Quantum bond vibrations in a C₁₄H₈⁺ skeleton with two four-membered rings, one five-membered ring and one seven-membered ring

In a Su–Schrieffer–Heeger model without Coulomb terms, 13 π electrons in all, each of spin ½, move on 14 carbon atoms, bonded along 1–2–3–4–5–6–7–8–9–10–11–12–13–14–11, 1–4, 3–9, 8–12. The one-electron matrix h has −t on each of the 17 bonds, and each t is the coordinate of its own untruncated oscillator, with the potential (t − 1)²/κ and the quantum ω. In units of an unstrained bond's hopping, κ = 0.6 and ω = 0.1. Enclose the ground energy E, counted from the free oscillators' zero-point energy.

Bounds are rounded outwards (lower ones down, upper ones up), and both terms of a bond's energy are rounded so as to lower it. The tables' gaps come from the printed numbers.

At t = 1, det(x + h) = x¹⁴ − 17x¹² + 106x¹⁰ − 2x⁹ − 298x⁸ + 12x⁷ + 376x⁶ − 12x⁵ − 187x⁴ + 27x² − 1. The occupied Hückel levels are −2.561, −2.206, −1.594, −1.410, −0.900, −0.367, −0.241, the last singly, which before rounding give −18.319. A Lewis structure that doubles 1–4, 2–3, 5–6, 7–8, 9–10, 11–14, at t = 1.6, gives E ≤ −6·2.6 = −15.6.

At any geometry the electrons' energy is at least −tr|X| − μ, with X = h − μ, and tr|X| ≤ tr(A + XA⁻¹X)/2 for every matrix A > 0. That is quadratic in the t's, so H lies above a set of softened harmonic oscillators. For μ = 0 and a diagonal A, each atom adds −A/2. A bond gains −ct², with c the mean of 1/A on its two atoms, and its ground energy is −c/(1 − κc) + (ω/2)(√(1 − κc) − 1).
A = 2.2, as in McClelland's bound, gives E ≥ −14·1.1 − 17(0.625 + 0.0074) = −26.1508. Better, take A = 2 on the eight atoms with two bonds and 2.4 on the six atoms with three bonds:
four bonds of type 2–2: c = 1/2, 1 − κc = 7/10, energy −0.7143 − 0.0082
eight bonds of type 2–3: c = 11/24, 1 − κc = 29/40, energy −0.6322 − 0.0075
five bonds of type 3–3: c = 5/12, 1 − κc = 3/4, energy −0.5556 − 0.0067
So E ≥ −(8·2 + 6·2.4)/2 − 4·0.7225 − 8·0.6397 − 5·0.5623 = −26.0191.

From above, relaxing the bonds to t = 1 + κp, with p the bond order, moves the levels to −3.35, −2.86, −2.17, −1.85, −1.32, −0.70, −0.31, at an elastic cost of 3.280. From the unrounded levels, that determinant gives E ≤ −21.539, and mixing in states with one phonon and one electron–hole pair gives E ≤ −21.600 (30 ms). The tables give upper minus lower bound relative to the upper bound's gain over Hückel, here 3.281. The choice A = |X|, with μ at the Fermi level, makes the inequality exact at one geometry, but here μ lies on the half-filled level, so |X| is singular. The first two rows are worked above, and the last bound is a separate certificate with a full matrix A.
A | E ≥ | gap
a number | −26.1508 | 139%
by number of bonds | −26.0191 | 135%
optimized (40 ms) | −22.001 | 12%

The optimized A leaves frequencies of 0.19 to 0.87 times ω. Against the determinant it loses 0.462, 36% of that in the potential's minimum and 64% in zero-point energy, while the phonon admixture gains 0.061. Uncertified:
bonds | relaxed t | mean t in the lower bound
1–2 | 1.52 | 1.48
1–4 | 1.14 | 1.17
2–3 | 1.17 | 1.19
3–4 | 1.27 | 1.25
3–9 | 1.39 | 1.38
4–5 | 1.44 | 1.42
5–6 | 1.32 | 1.33
6–7 | 1.44 | 1.43
7–8 | 1.31 | 1.31
8–9 | 1.26 | 1.26
8–12 | 1.36 | 1.36
9–10 | 1.28 | 1.29
10–11 | 1.47 | 1.45
11–12 | 1.13 | 1.15
11–14 | 1.27 | 1.26
12–13 | 1.32 | 1.30
13–14 | 1.39 | 1.39

one change | range of relaxed t | E ≥, optimized A | E ≤ | gap
ω = 0.03 | as above | −21.785 | −21.558 | 7.0%
ω = 0.3 | as above | −22.534 | −21.700 | 25%
ω = 0.5 | as above | −23.000 | −21.782 | 35%
ω = 1 | as above | −24.030 | −21.938 | 58%
κ = 0.1 | 1.03 to 1.08 | −18.979 | −18.861 | 22%
κ = 0.2 | 1.05 to 1.16 | −19.590 | −19.405 | 17%
κ = 0.3 | 1.07 to 1.25 | −20.194 | −19.950 | 15%
κ = 1.2 | 1.21 to 2.11 | −25.692 | −24.961 | 11%
κ = 1.5 | 1.24 to 2.40 | −27.576 | −26.668 | 11%